Bounds on the charge dispersion of a superconducting island with Josephson energy −12 cos φ + 0.2 cos 2φ − cos 6φ

A superconducting island has H = 4(n − g)² + V in units of its charging energy e²/2C, with V = −12 cos φ + 0.2 cos 2φ − cos 6φ. The phase φ has period 2π, and n = −i d/dφ counts Cooper pairs, with no cut-off. The offset charge is g. V has a local minimum of −12.8 at φ = 0; a local minimum of 11.2 at φ = π; local maxima of 11.9 at φ ≈ ±2.77. Bound the charge dispersion, Δ, which is the ground energy at g = ½ minus that at g = 0.

Bounds, including derived ones, are rounded outwards (lower ones down, upper ones up). The relative width of Δ's interval comes from the printed numbers.

Gauging g away makes ψ periodic at g = 0 and antiperiodic at g = ½. Let E₀ be the lowest periodic level, and E₊ and E₋ the lowest even and odd antiperiodic ones, so that Δ = min(E₊, E₋) − E₀. In z = cos φ, V = −32z⁶ + 48z⁴ − 17.6z² − 12z + 0.8. Each of these states has the sign of a known function G, so μₜ = ∫zᵗ Gψ dφ are moments of a positive measure (Handy and Bessis). Write (H − E)Gh = GR, with primes for d/dz. Then ∫GRψ = 0 for h = zᵗ is their recursion, and their Hankel minors are nonnegative.
For E₀, with G = 1 and μ₀ = 1:
  R = (4z² − 4)h″ + 4zh′ + (−32z⁶ + 48z⁴ − 17.6z² − 12z + 0.8 − E)h
  −32μₜ₊₆ + 48μₜ₊₄ − 17.6μₜ₊₂ − 12μₜ₊₁ + [0.8(5t² + 1) − E]μₜ − 4t(t − 1)μₜ₋₂ = 0
  μ₆ = (4 − 5E − 60μ₁ − 88μ₂ + 240μ₄)/160
  μ₇ = (24μ₁ − 5Eμ₁ − 60μ₂ − 88μ₃ + 240μ₅)/160
  μ₈ = (−68 − 15E − 180μ₁ − 96μ₂ − 10Eμ₂ − 120μ₃ + 544μ₄)/320
  μ₄μ₆ − μ₅² = (4μ₄ − 5Eμ₄ − 60μ₁μ₄ − 88μ₂μ₄ + 240μ₄² − 160μ₅²)/160 ≥ 0
For E₊, with G = cos(φ/2) and μ₀ = 1:
  R = (4z² − 4)h″ + (8z − 4)h′ + (−32z⁶ + 48z⁴ − 17.6z² − 12z + 1.8 − E)h
  −32μₜ₊₆ + 48μₜ₊₄ − 17.6μₜ₊₂ − 12μₜ₊₁ + [0.2(20t² + 20t + 9) − E]μₜ − 4tμₜ₋₁ − 4t(t − 1)μₜ₋₂ = 0
  μ₆ = (9 − 5E − 60μ₁ − 88μ₂ + 240μ₄)/160
  μ₇ = (−20 + 49μ₁ − 5Eμ₁ − 60μ₂ − 88μ₃ + 240μ₅)/160
  μ₈ = (−53 − 15E − 260μ₁ − 6μ₂ − 10Eμ₂ − 120μ₃ + 544μ₄)/320
  μ₄μ₆ − μ₅² = (9μ₄ − 5Eμ₄ − 60μ₁μ₄ − 88μ₂μ₄ + 240μ₄² − 160μ₅²)/160 ≥ 0
For E₋, with G = sin(φ/2) and μ₀ = 1:
  R = (4z² − 4)h″ + (8z + 4)h′ + (−32z⁶ + 48z⁴ − 17.6z² − 12z + 1.8 − E)h
  −32μₜ₊₆ + 48μₜ₊₄ − 17.6μₜ₊₂ − 12μₜ₊₁ + [0.2(20t² + 20t + 9) − E]μₜ + 4tμₜ₋₁ − 4t(t − 1)μₜ₋₂ = 0
  μ₆ = (9 − 5E − 60μ₁ − 88μ₂ + 240μ₄)/160
  μ₇ = (20 + 49μ₁ − 5Eμ₁ − 60μ₂ − 88μ₃ + 240μ₅)/160
  μ₈ = (−53 − 15E − 100μ₁ − 6μ₂ − 10Eμ₂ − 120μ₃ + 544μ₄)/320
  μ₄μ₆ − μ₅² = (9μ₄ − 5Eμ₄ − 60μ₁μ₄ − 88μ₂μ₄ + 240μ₄² − 160μ₅²)/160 ≥ 0

An h with R > 0 contradicts this, and so excludes E. For G = 1 and E = −5.6,
  h = −z² − 2z − 0.8
  h′ = −2z − 2
  h″ = −2
  R = 32z⁸ + 64z⁷ − 22.4z⁶ − 96z⁵ − 20.8z⁴ + 47.2z³ + 15.68z² − 11.2z + 2.88
R is positive for −1 < z < 1, with minimum 0.94 at z ≈ 0.830. Here h changes sign at z ≈ −0.553. Kept only where h < 0, so that hR < 0, the test function is a trial state of energy below E, so E₀ < −5.6.
For G = cos(φ/2) and E = −9,
  h = z² + 2z + 2
  h′ = 2z + 2
  h″ = 2
  R = −32z⁸ − 64z⁷ − 16z⁶ + 96z⁵ + 78.4z⁴ − 47.2z³ − 24.4z² + 5.6z + 5.6
R is positive for −1 < z < 1. As h > 0 too, the local energy E + R/h exceeds E, and E₊ > −9 (Barta).
The table has the best bounds found as more moments are used, each with an exactly checked h. Diagonalization guides the search for E.

moments up to | E₀ | E₊ | E₋ | Δ | seconds
z⁶ | [−12.9, 12.1] | [−11.9, 13.0] | [−11.9, 13.0] | ≤ 25.9 | 0.2
z⁸ | [−8.7, −6.0] | [−8.4, −6.2] | [−1.3, 2.8] | ≤ 2.5 | 0.1
z¹⁰ | [−8.3, −6.2] | [−8.2, −6.3] | [0.2, 2.0] | ≤ 2 | 0.1
z¹² | [−7.58, −6.97] | [−7.42, −7.11] | [0.6, 1.55] | ≤ 0.47 | 0.2
z¹⁶ | [−7.2964, −7.2892] | [−7.2904, −7.2847] | [1.1433, 1.1480] | ≤ 0.0117 | 0.3
z²⁰ | [−7.292798, −7.292765] | [−7.287643, −7.287629] | [1.145695, 1.145729] | [0.005122, 0.005169] | 0.5
z²⁴ | [−7.29278218, −7.29278118] | [−7.28763659, −7.28763619] | [1.1457118, 1.1457132] | [0.00514459, 0.00514599] | 0.7

The last interval for Δ has a width of 2.7×10⁻⁴ times its midpoint. At g = ½ the ground state is even about φ = 0 in this gauge, and the first excitation energy lies in [8.43334799, 8.43334979].

The same method gives Δ as the capacitance is scaled, with V and the unit of energy kept.

factor | Δ
0.5 | [0.1001051, 0.1001130]
1 | [0.00514459, 0.00514599]
2 | [0.000079802, 0.000079829]
3 | [0.00000330646, 0.00000330710]